Flux 0 or π in the attractive Hubbard model on the three-leg ladder

Spin-½ electrons move on an infinite one-dimensional lattice with sites A, B and C in each cell. Each cell's bonds, with the far end's cell offset in brackets, are of three types:
  α (legs): A–A(1), C–C(1)
  β (legs): B–B(1)
  γ (rungs): A–B, B–C
Coordination numbers are 3 for A and C, and 4 for B.

  H = −Σ_bonds t T_ij + Σ_sites U d_i,

with T_ij = Σ_σ (c†_iσ c_jσ + h.c.), n_i = n_i↑ + n_i↓ and d_i = n_i↑ n_i↓. Here t = 1 and U = −4. In a second model t has the opposite sign on B–B(1), in every cell. Which has the lower ground-state energy per site e, at n = 1/6, 1/3, 2/3, 5/6 and 1 electrons per site?

Bounds are rounded outwards (lower ones down, upper ones up). Gaps come from the printed numbers.

Only the product of signs around a ring matters. The mean diagonal element of the k-th power of the matrix −t_ij sums closed walks of k steps. For k = 2 to 6 it is 10/3, 0, 74/3, 0 and 676/3 in the first model, and 10/3, 0, 14, 0 and 196/3 in the second, so rings of four sites tell them apart.

Lower bounds come from Anderson's argument. In a symmetry-averaged state equivalent terms have equal means, so one cell of H − μ Σ n_i has the same mean as any cluster operator h with the same total coefficient for each type of term. That mean is at least the lowest level of h over all particle numbers. The equivalent sites are A ~ C. In the second model the symmetries may change signs of c, so within a type a hopping on a reversed bond counts with a minus sign. The coefficients are optimized on the sites A0 B0 A1 B1, and then on A0 B0 A1 B1 C1 A2 B2, there with T_ij and S_i·S_j allowed on further pairs (S_i the spin at i), in 1 s a point. Sites are named by position, so B1 is site B of cell 1. Upper bounds are from matrix-product states of bond dimension up to 56. The gap between the two is given relative to the energy that the upper bound gains over uncorrelated sites, filled at random so as to minimize just the on-site terms.

For the first model at n = 2/3, with sites numbered from 1 as listed, the coefficients on four sites, at μ = −2.413, round to
  h = −2 T_13 − T_24 − 2(T_12 + T_34)/2 − 8(d_1 + d_3)/2 − 4(d_2 + d_4)/2 + 4.826(n_1 + n_3)/2 + 2.413(n_2 + n_4)/2.
With 0, 1, 2, … electrons the lowest levels are about 0.00, −0.70, −2.575, −2.02, −2.574, −1.52, −1.56, 1.16, 2.48. The proved minimum gives e ≥ [−2.5748 − 2.413 × 2]/3 ≥ −2.467.

For the second, the coefficients on four sites, at μ = −3.546, round to
  h = −2 T_13 + T_24 − 2(T_12 + T_34)/2 − 8(d_1 + d_3)/2 − 4(d_2 + d_4)/2 + 7.092(n_1 + n_3)/2 + 3.546(n_2 + n_4)/2.
The levels are about 0.00, 0.57, −0.126, 0.50, −0.126, 2.09, 3.34, 7.41, 9.28. The proved minimum gives e ≥ [−0.1264 − 3.546 × 2]/3 ≥ −2.407.

The table's other lower bounds, including all those on 7 sites, come from separate certificates that are not shown. Unless stated otherwise, what follows uses the better lower bound in each row.
n | model | lower bound, 4 sites | lower bound, 7 sites | upper bound | uncorrelated sites | gap
1/6 | first | −0.691 | −0.653 | −0.604 | −0.333 | 18%
1/6 | second | −0.608 | −0.564 | −0.533 | −0.333 | 16%
1/3 | first | −1.381 | −1.244 | −1.126 | −0.667 | 26%
1/3 | second | −1.216 | −1.121 | −1.050 | −0.667 | 19%
2/3 | first | −2.467 | −2.170 | −2.007 | −1.333 | 24%
2/3 | second | −2.407 | −2.182 | −2.036 | −1.333 | 21%
5/6 | first | −2.870 | −2.588 | −2.375 | −1.667 | 30%
5/6 | second | −2.998 | −2.654 | −2.502 | −1.667 | 18%
1 | first | −3.271 | −2.975 | −2.740 | −2.000 | 32%
1 | second | −3.568 | −3.037 | −2.908 | −2.000 | 14%

The second energy minus the first lies, at
  n = 1/6: between −0.564 + 0.604 = 0.04 and −0.533 + 0.653 = 0.12, so the first model is lower.
  n = 1/3: between −1.121 + 1.126 = 0.005 and −1.050 + 1.244 = 0.194, so the first model is lower.
  n = 2/3: between −2.182 + 2.007 = −0.175 and −2.036 + 2.170 = 0.134, so these bounds do not decide. The trial energies differ by −0.029.
  n = 5/6: between −2.654 + 2.375 = −0.279 and −2.502 + 2.588 = 0.086, so these bounds do not decide. The trial energies differ by −0.127.
  n = 1: between −3.037 + 2.740 = −0.297 and −2.908 + 2.975 = 0.067, so these bounds do not decide. The trial energies differ by −0.168.
The 4-site bounds decide none of these.